The vorticity at which a superconducting ring nucleates in a non-uniform field

The linearized Ginzburg–Landau operator H = (−i∇ − A)² + 4r² acts on the continuum ring 1/2 < r < 1, with ψ = 0 at r = 1/2 and ∂ψ/∂r = 0 at r = 1. The field is B = 4 − 8r², in the hole too, so A_φ = 2r − 2r³. Which angular factor e^(imφ) has the lowest level E, and what is E?

Bounds are rounded outwards (lower ones down, upper ones up). Gaps come from the printed numbers.

The enclosed flux is Φ = 2r² − 2r⁴ quanta, and sector m has the potential (m − Φ)²/r² + 4r². Since 0 ≤ Φ ≤ 0.5, any m < 0 or m > 1 has a higher potential everywhere than the nearer of those two, and can't be lowest. Put r = 1/2 + ½x and call the radial function f(x). For f > 0 obeying the boundary conditions, a sector's lowest level lies within the range of Hf/f (Barta). When its numerator and denominator are expanded in x^j(1 − x)^(n − j), with n the larger degree, Hf/f is a weighted mean of the ratios of their coefficients. Numerical solutions suggest separating the sectors at 10.8.

m = 0: Hf = [−(64 + 64x)f″ − 64f′ + (25 + 63x + 37x² − 13x³ − 5x⁴ + 13x⁵ + 7x⁶ + x⁷)f]/(16 + 16x), with f′(1) = 0.
  f = x(62 − 31x − 3x² + x³ + x⁴), f′ = 62 − 62x − 9x² + 4x³ + 5x⁴,
  Hf/f = (10638 + 4091x − 2038x² − 3717x³ + 70x⁴ + 1100x⁵ + 70x⁶ − 212x⁷ − 44x⁸ + 17x⁹ + 8x¹⁰ + x¹¹)/(992 + 496x − 544x² − 32x³ + 32x⁴ + 16x⁵).
The ratios are 10638/992 ≈ 10.72, 121109/11408 ≈ 10.62, 623962/58976 ≈ 10.58, 1917306/181072 ≈ 10.59, 3898426/367072 ≈ 10.62, 5500188/516112 ≈ 10.66, 5488888/513728 ≈ 10.68, 3871760/362096 ≈ 10.69, 1891104/177152 ≈ 10.68, 609024/57312 ≈ 10.63, 116352/11040 ≈ 10.54, 9984/960 ≈ 10.40, all below 10.8.

m = 1: Hf = [−(64 + 128x + 64x²)f″ − (64 + 64x)f′ + (41 + 24x + 132x² + 88x³ − 2x⁴ + 8x⁵ + 20x⁶ + 8x⁷ + x⁸)f]/(16 + 32x + 16x²).
  f = x(46 − 23x − 4x² + 3x³), f′ = 46 − 46x − 12x² + 12x³,
  Hf/f = (9310 + 7585x + 2284x² − 2033x³ − 2572x⁴ + 458x⁵ + 1008x⁶ − 130x⁷ − 194x⁸ + 5x⁹ + 20x¹⁰ + 3x¹¹)/(736 + 1104x − 64x² − 448x³ + 32x⁴ + 48x⁵).
The ratios are 9310/736 ≈ 12.65, 109995/9200 ≈ 11.96, 590184/51456 ≈ 11.47, 1895998/170096 ≈ 11.15, 4045888/369504 ≈ 10.95, 6011456/554224 ≈ 10.85, 6336320/586048 ≈ 10.81, 4732384/437136 ≈ 10.83, 2452864/225536 ≈ 10.88, 840256/76704 ≈ 10.95, 171264/15488 ≈ 11.06, 15744/1408 ≈ 11.18, all above 10.8.

So the ground state has m = 0. Polynomials fitted to flatten Hf/f about the numerical energies, checked exactly, for it and for m = 1, which lies about 0.404 higher:
degree | E ≥ | E ≤ | m = 1 level ≥ | ≤ | E's gap/splitting | seconds
3 | 9.4 | 12.0 | 9.5 | 13.0 | 6.4 | 0.006
4 | 10.47 | 10.90 | 10.5 | 12.1 | 1.1 | 0.01
6 | 10.572 | 10.617 | 10.93 | 11.07 | 0.11 | 0.02
8 | 10.59323 | 10.59422 | 10.9953 | 11.0007 | 0.0025 | 0.03
11 | 10.5937080 | 10.5937165 | 10.997919 | 10.997972 | 2.1e-5 | 0.04
15 | 10.5937121935 | 10.5937122036 | 10.997945368 | 10.997945449 | 2.5e-8 | 0.06

The candidate sectors' lowest levels are about 10.594 (m = 0) and 10.998 (m = 1).

The lowest sector as B is scaled:
factor | m | lower | upper
0.3 | 0 | 10.3977 | 10.3978
0.55 | 0 | 10.4435 | 10.4436
0.85 | 0 | 10.5340 | 10.5341
1 | 0 | 10.5937 | 10.5938
1.1 | 0 | 10.6388 | 10.6389